Temple's bound for He₄H₂⁹⁺ as a piece of the body-centred cubic lattice

Nuclei 1–6, of charges 1, 2, 2, 2, 2, 1, are fixed at (0,0,0), (0,0,2), (0,2,0), (1,1,1), (2,0,0) and (2,2,2), in units of 2.5/√3. An electron in ℝ³, at distances r₁, …, r₆ from them, has H = −½Δ − 1/r₁ − 2/r₂ − 2/r₃ − 2/r₄ − 2/r₅ − 1/r₆ in atomic units. We enclose its ground energy E from a trial function's mean ⟨H⟩ and variance σ².

Bounds are rounded outwards (lower ones down, upper ones up), and gaps come from the printed numbers. Each basis's ⟨H⟩ and Eckart's numerator are rounded up, and ρ and Eckart's denominator down.

The point group C₃v makes the sites within {2,3,5} equivalent. The distances, which the sums use unrounded, are
site | to 1 | to 2 | to 3 | to 4 | to 5 | to 6 | others' charge/distance, summed | ⟨H⟩ in its 1s orbital
1 | 0 | 2.89 | 2.89 | 2.5 | 2.89 | 5 | 3.08 | −3.53
2 | 2.89 | 0 | 4.08 | 2.5 | 4.08 | 4.08 | 2.37 | −4.37
4 | 2.5 | 2.5 | 2.5 | 0 | 2.5 | 2.5 | 3.20 | −5.20
6 | 5 | 4.08 | 4.08 | 2.5 | 4.08 | 0 | 2.47 | −2.95

The ground state has no node, so the group leaves it unchanged, and all trial functions below are invariant too. If ρ is at most the next level of that symmetry, then ⟨(H−E)(H−ρ)⟩ ≥ 0, so E ≥ ⟨H⟩ − σ²/(ρ − ⟨H⟩) once ⟨H⟩ < ρ. Birman–Schwinger with N Sturmian shells on each of the 6 sites and a bounded tail certifies these floors under the first three such levels:
N | lowest | second | third | time
2 | −10.9 | −10.9 | −8.01 | 20 ms
4 | −6.53 | −6.49 | −4.29 | 20 ms
6 | −5.53 | −5.11 | −3.84 | 40 ms
8 | −5.34 | −4.67 | −3.74 | 70 ms
12 | −5.26 | −4.47 | −3.71 | 0.8 s
15 | −5.242 | −4.427 | −3.694 | 3.0 s
So take ρ = −4.43.

As a first trial function u, add up
e^(−4rᵢ²) for i = 2,3,5;
4e^(−0.5r₄²) + 10e^(−4r₄²).
With T = −½Δ and V = T − H, normalized u has ⟨T⟩ = 1.729, ⟨V⟩ = 6.835, ‖Tu‖² = 10.7487, 2⟨Tu,Vu⟩ = 38.1942 and ⟨V²⟩ = 58.4267. So ⟨H⟩ is in [−5.106, −5.105] and σ² = ‖Hu‖² − ⟨H⟩² ≈ 10.7487 − 38.1942 + 58.4267 − 26.0615, from unrounded integrals, is at most 4.92, which gives E ≥ −5.106 − 4.92/0.675 ≥ −12.4.

Now give each site Gaussians with exponents 0.1×2.5ʲ, j = 0–31 for s, 1–10 for p, 1–6 for d and 2–4 for f, and keep their combinations of that symmetry; the interval integrals take 8.1 s. Temple uses the Ritz vector, and Lehmann's bound is Temple's maximized over the basis, which grows in j or in angular momentum, whichever gives the smaller σ². The split is the percentage of σ² within 0.06 of a site, from 0.06 to 0.6, and beyond 0.6 (uncertified).
basis | size | ⟨H⟩ | σ² ≤ | split | Temple | Lehmann | its gap/(−E)
s, j≤3 | 16 | −5.041 | 4.05 | 40/52/8 | −11.67 | −9.98 | 95%
s, j≤6 | 28 | −5.205 | 2.86 | 87/12/1 | −8.90 | −7.79 | 49%
s, j≤10 | 44 | −5.210 | 0.593 | 94/1/5 | −5.98 | −5.89 | 13%
s, j≤15 | 64 | −5.210 | 0.0938 | 63/5/32 | −5.34 | −5.33 | 2.3%
s, j≤20 | 84 | −5.2107 | 0.0404 | 15/12/73 | −5.263 | −5.251 | 0.77%
sp, j≤20 | 134 | −5.2232 | 0.00916 | 65/4/31 | −5.235 | −5.235 | 0.23%
sp, j≤25 | 154 | −5.22329 | 0.00394 | 18/10/72 | −5.2283 | −5.2275 | 0.081%
spd, j≤25 | 190 | −5.22363 | 0.00160 | 38/5/57 | −5.2257 | −5.2255 | 0.036%
spdf, j≤25 | 220 | −5.223727 | 0.000787 | 75/4/21 | −5.22472 | −5.22467 | 0.018%
spdf, j≤31 | 244 | −5.223727 | 0.000236 | 17/13/70 | −5.22403 | −5.22398 | 0.0048%
In the last row Temple's bound is 0.000236/0.794 ≈ 0.00030 under ⟨H⟩, and beats the Sturmian floor −5.242.

Raising the top exponent from 954 to 93132 divides σ² by 6.3 and lifts Temple's bound by 0.64, while the unrounded ⟨H⟩ moves by 2×10⁻⁵. A missing cusp costs variance in proportion to (charge × ψ)² at the site. The best ψ has |ψ| = 0.033 at {1}, |ψ| = 0.12 at {2,3,5}, |ψ| = 1.6 at {4} and |ψ| = 0.012 at {6}, which, counting every site, predicts shares of <1%, 2%, 98% and <1%; within 0.06 of the sites, the row s, j≤10 has <1%, 2%, 98% and <1%.

Leaving out some of the 244 functions moves the two unrounded bounds as follows:
left out | ⟨H⟩ rises by | Lehmann falls by
j>10 | 2.2×10⁻⁵ | 0.58
exponents up to 0.25 | 0.00014 | 0.00075
p | 0.0044 | 0.012
d | 0.00014 | 0.0011
f | 9.4×10⁻⁵ | 0.00083
those on {1} | 0.00017 | 0.0012
those on {2,3,5} | 0.0075 | 0.0042
those on {4} | 0.51 | 0.55
those on {6} | 3.6×10⁻⁵ | 0.00027

The second level's floor from N = 4, −6.49, is under E itself and can't serve as ρ. With ρ = −5.11 from N = 6, Temple's last gap would be 0.0021 in place of 0.00030. Lehmann's method with two levels under ρ = −3.7 gives E ≥ −5.22386. Its floor for the second level of this symmetry, with the second Ritz value, puts that level in [−4.38618, −4.38600], which is [0.83754, 0.83786] above E. By Eckart's inequality, at most (⟨H⟩ − E)/(ρ − E) ≤ 0.00014/0.793 ≤ 0.00018 of the last Ritz vector's squared norm lies outside the true state. Altogether −5.22386 ≤ E ≤ −5.223727.